The fourth electron miniband of a GaAs/AlGaAs superlattice with seven layers in 21.7 nm

At zero in-plane momentum, an electron's envelope u(z) has H = −(d/dz) p (d/dz) + V, with p = (38.1/m) meV nm² for a relative mass m. These model layers repeat without end:

layer | material | d (nm) | V (meV) | m
1 | Al0.4Ga0.6As | 3 | 330 | 0.1
2 | GaAs | 5 | 0 | 0.067
3 | Al0.4Ga0.6As | 1.5 | 330 | 0.1
4 | GaAs | 4 | 0 | 0.067
5 | Al0.1Ga0.9As | 1.2 | 85 | 0.075
6 | Al0.3Ga0.7As | 3 | 250 | 0.092
7 | Al0.1Ga0.9As | 4 | 85 | 0.075

Enclose miniband 4 for all Bloch vectors, in meV.

All bounds are rounded outwards (lower ones down, upper ones up). Widths, gaps and percentages come from the printed bounds.

A free (Neumann) cut lets u jump, so it can only lower the levels. A hard (Dirichlet) one forces u = 0, and can only raise them. Neither leaves any dependence on the Bloch vector. Cutting all seven interfaces leaves boxes with levels V + p(jπ/d)², from j = 0 if free and j = 1 if hard. Here p ≈ 381.0, 568.7, 381.0, 568.7, 508.0, 414.1, 508.0 and pπ²/d² ≈ 417.8, 224.5, 1671, 350.8, 3482, 454.1, 313.4. Rounded outwards, the free levels start 0, 0, 85, 85, 224 and the hard ones 225, 351, 399, 705, 748.

Cutting through the middles of layers 1, 3 and 6 leaves three wells.

between layers | lowest free levels ≥ | lowest hard levels ≤
1 and 3 | 65.1, 270.8 | 104.0, 423.8
3 and 6 | 68.3, 255.6, 510.6 | 109.4, 420.8, 886.2
6 and 1 | 150.8, 328.8 | 193.6, 521.8

Sorted, these put miniband 4 in [255.6, 420.8] and miniband 5 above 270.8, which doesn't separate them.

Each level is certified by a count. A layer's solution with end values u and w gives ⟨H − E⟩ = a(u² + w²) − 2buw, where q = √(|E − V|/p), a = pq cot qd and b = pq/sin qd (hyperbolic if E < V). Adding these forms gives an exact Schur complement, a cyclic matrix in which neighbouring interfaces couple by −b (the last by +b if u is antiperiodic). So the levels below E number Σ ⌊qd/π⌋, over layers with E > V, plus that matrix's negative pivots (Wittrick–Williams).

By Floquet theory the bottom of miniband 4 is the fourth antiperiodic level. At E = 276.6, with p and q unrounded in the later columns:

layer | E − V | q | qd | a | b
1 | −53.4 | 0.3744 | 1.123 | 176.388 | 103.767
2 | 276.6 | 0.6974 | 3.487 | 1101.646 | −1170.861
3 | −53.4 | 0.3744 | 0.562 | 280.155 | 241.125
4 | 276.6 | 0.6974 | 2.790 | −1080.210 | 1150.715
5 | 191.6 | 0.6141 | 0.737 | 343.767 | 464.229
6 | 26.6 | 0.2534 | 0.760 | 110.358 | 152.299
7 | 191.6 | 0.6141 | 2.457 | −381.847 | 493.093

From the interface before layer 1, the diagonal is −205.459, 1278.034, 1381.801, −800.055, −736.443, 454.125, −271.489 and the corner entry 493.093. These rounded entries have pivots −205, 1330, 351, −966, 635, 115, 1.7, of the same signs as the exact ones, so the count is 1 + 2 = 3 and the bottom is above 276.6.

The top of miniband 4 is the fourth periodic level. At E = 292.9:

layer | E − V | q | qd | a | b
1 | −37.1 | 0.3121 | 0.936 | 162.099 | 110.186
2 | 292.9 | 0.7177 | 3.588 | 851.732 | −944.461
3 | −37.1 | 0.3121 | 0.468 | 272.285 | 244.957
4 | 292.9 | 0.7177 | 2.871 | −1469.786 | 1525.395
5 | 207.9 | 0.6397 | 0.768 | 336.711 | 467.961
6 | 42.9 | 0.3219 | 0.966 | 92.216 | 162.080
7 | 207.9 | 0.6397 | 2.559 | −493.139 | 590.593

From the interface before layer 1, the diagonal is −331.040, 1013.831, 1124.017, −1197.501, −1133.075, 428.927, −400.923 and the corner entry −590.593. These rounded entries have pivots −331, 1051, 275, −1416, 510, −0.10, 868, of the same signs as the exact ones, so the count is 1 + 3 = 4 and the top is below 292.9.

Bisecting on the same count gives the levels for each choice of cut:

cut at | bottom ≥ | top ≤ | excess over the last row's width | time
every interface | 85 | 705 | 3713% | –
every barrier | 255.6 | 420.8 | 916% | 0.3 s
middle of layer 1 only | 274.6 | 294.5 | 22% | 53 ms on average
middle of layer 2 only | 171 | 311 | 761% | –
middle of layer 3 only | 276.2 | 327.9 | 218% | –
middle of layer 4 only | 171 | 303 | 712% | –
middle of layer 5 only | 259.4 | 324.7 | 302% | –
middle of layer 6 only | 266.7 | 302.1 | 118% | –
middle of layer 7 only | 176 | 331 | 853% | –
no cut | 276.62 | 292.88 | – | 36 ms

The free cut in layer 6 loses about 9.9 at the bottom. Adding γu² just after it and subtracting γu² just before it changes nothing in the uncut crystal, but makes the bound 273.86 at γ = −56, 276.62 at γ = −110 and 254.82 at γ = −220 meV nm. These γ are chosen from the uncut crystal's edge state, as about half, once and twice its p(du/dz)/u ≈ −111 there.

With no cut, the bottom is also at most 276.63 and the top at least 292.87, so the width lies in [16.24, 16.26]. Miniband 3 ends in [170.98, 170.99], so the gap below lies in [105.63, 105.65]. Miniband 5 starts in [331.88, 331.89], so the gap above lies in [39.00, 39.02].